Barta bounds for the 1sσ level of CH⁶⁺ at R = 0.8

An electron in ℝ³ has H = −½Δ − 6/r_A − 1/r_B in atomic units, with A and B fixed 0.8 apart. With ξ = (r_A+r_B)/0.8 and η = (r_B−r_A)/0.8, 1sσ is f(ξ)g(η), where f has no node and g has no node. We enclose its energy E without any integral.

Bounds are rounded outwards (lower ones down, upper ones up). Gaps come from the printed bounds.

The atomic ψ = exp(−6r_A) has Hψ/ψ = −18 − 1/r_B, which has no floor. With both cusps, exp(−6r_A − r_B) has Hψ/ψ = −37/2 − 6cos θ, where AB subtends θ at the electron, so −49/2 ≤ E ≤ −25/2.

For E = −(25/8)p², 2r_Ar_B(H−E) acts on fg as the sum of
X = −(ξ²−1)∂² − 2ξ∂ + p²(ξ²−1) − 5.6ξ and Y = −(1−η²)∂² + 2η∂ + p²(1−η²) − 4η.
X's lowest eigenvalue α and Y's lowest β grow with p and cancel at 1sσ, so α + β ≥ 0 at some p proves E ≥ −(25/8)p². By Barta's inequality they lie within the ranges of Xf/f and Yg/g for positive trial functions.

From below, take p = 2.52, t = (ξ−1)/(ξ+1) in [0,1), and f = (ξ+1)^(0.12) e^(−2.52ξ). Then Xf/f has the term (5.04×1.12 − 5.6)ξ ≥ 0.0448, and the rest is −0.725 − 0.014t, which runs from −0.725 at t = 0 to −0.739 at 1. Adding the ξ term's 0.0448, α ≥ −0.70.
Put g = exp(∫v dη) with v = 2 + 0.4η. Then Yg/g = 6.350 − 4η − 6.350η² − (1−η²)(4.4 + 1.6η + 0.16η²) + 2η(2 + 0.4η)
= 1.950 − 1.6η − 1.310η² + 1.6η³ + 0.16η⁴,
whose turning and end values are 0.800 at η = −1, 2.285 at −0.37, 0.710 at 0.85 and 0.800 at 1. So β ≥ 0.70, α + β ≥ 0, and E ≥ −(25/8)(2.52)² ≥ −19.85. Here and below, coefficients are shown rounded, but each step and value uses the exact ones.

From above, take p = 2.477, and f = (ξ+1)^(0.13) e^(−2.477ξ). Then Xf/f has the term (4.954×1.13 − 5.6)ξ ≤ −0.00198, and the rest is −0.7740 − 0.0169t, which runs from −0.7740 at t = 0 to −0.7909 at 1. Adding the ξ term's −0.00198, α ≤ −0.776.
Put g = exp(∫v dη) with v = 2.33 + 0.05η. Then Yg/g = 6.1355 − 4η − 6.1355η² − (1−η²)(5.4789 + 0.233η + 0.0025η²) + 2η(2.33 + 0.05η)
= 0.6566 + 0.427η − 0.5591η² + 0.233η³ + 0.0025η⁴,
whose turning and end values are −0.5600 at η = −1, 0.7624 at 0.64, 0.7594 at 0.93 and 0.7600 at 1. So β ≤ 0.763, α + β ≤ −0.013, and E ≤ −(25/8)(2.477)² ≤ −19.173.

At p = 2.52, β's floor 0.70 becomes −3.20 without the coefficient 2 and 0.00 without the coefficient 0.4. Without (ξ+1)^(0.12), Xf/f would fall like −0.56ξ and give no bound.

Tuning p and the polynomials in the two exponents, of the listed degrees in t and η, gives these bounds on E. It starts from a fit to the finite-difference results below. The slack is how far the floors lie under α and β at the true p.
degrees | lower | upper | gap/(−E) | slack under α, β | time
0, 0 | −68.6 | −5.5 | 328% | 0.01, 5 | 4 ms
0, 1 | −24.6 | −19.1 | 29% | 0.01, 0.8 | 30 ms
1, 2 | −19.67 | −19.23 | 2.3% | 8×10⁻⁵, 0.1 | 70 ms
1, 3 | −19.320 | −19.249 | 0.37% | 8×10⁻⁵, 0.02 | 80 ms
2, 4 | −19.266 | −19.252 | 0.073% | <10⁻⁶, 0.003 | 80 ms
3, 6 | −19.25502 | −19.25433 | 0.0036% | <10⁻⁶, 0.0001 | 0.2 s
4, 8 | −19.254614 | −19.254581 | 0.00017% | <10⁻⁶, 5×10⁻⁶ | 0.2 s

Finite differences, uncertified, give E ≈ −19.2546 and α = −β ≈ −0.7650. At degree 2, the best Yg/g touches its floor at −1.00 (weight 0.08) and 0.83 (weight 0.92), the weights being the Lagrange multipliers of the search for the highest floor. As a distribution these have ⟨η⟩ = 0.68 and ⟨η²⟩ = 0.71, against the true 0.79 and 0.67.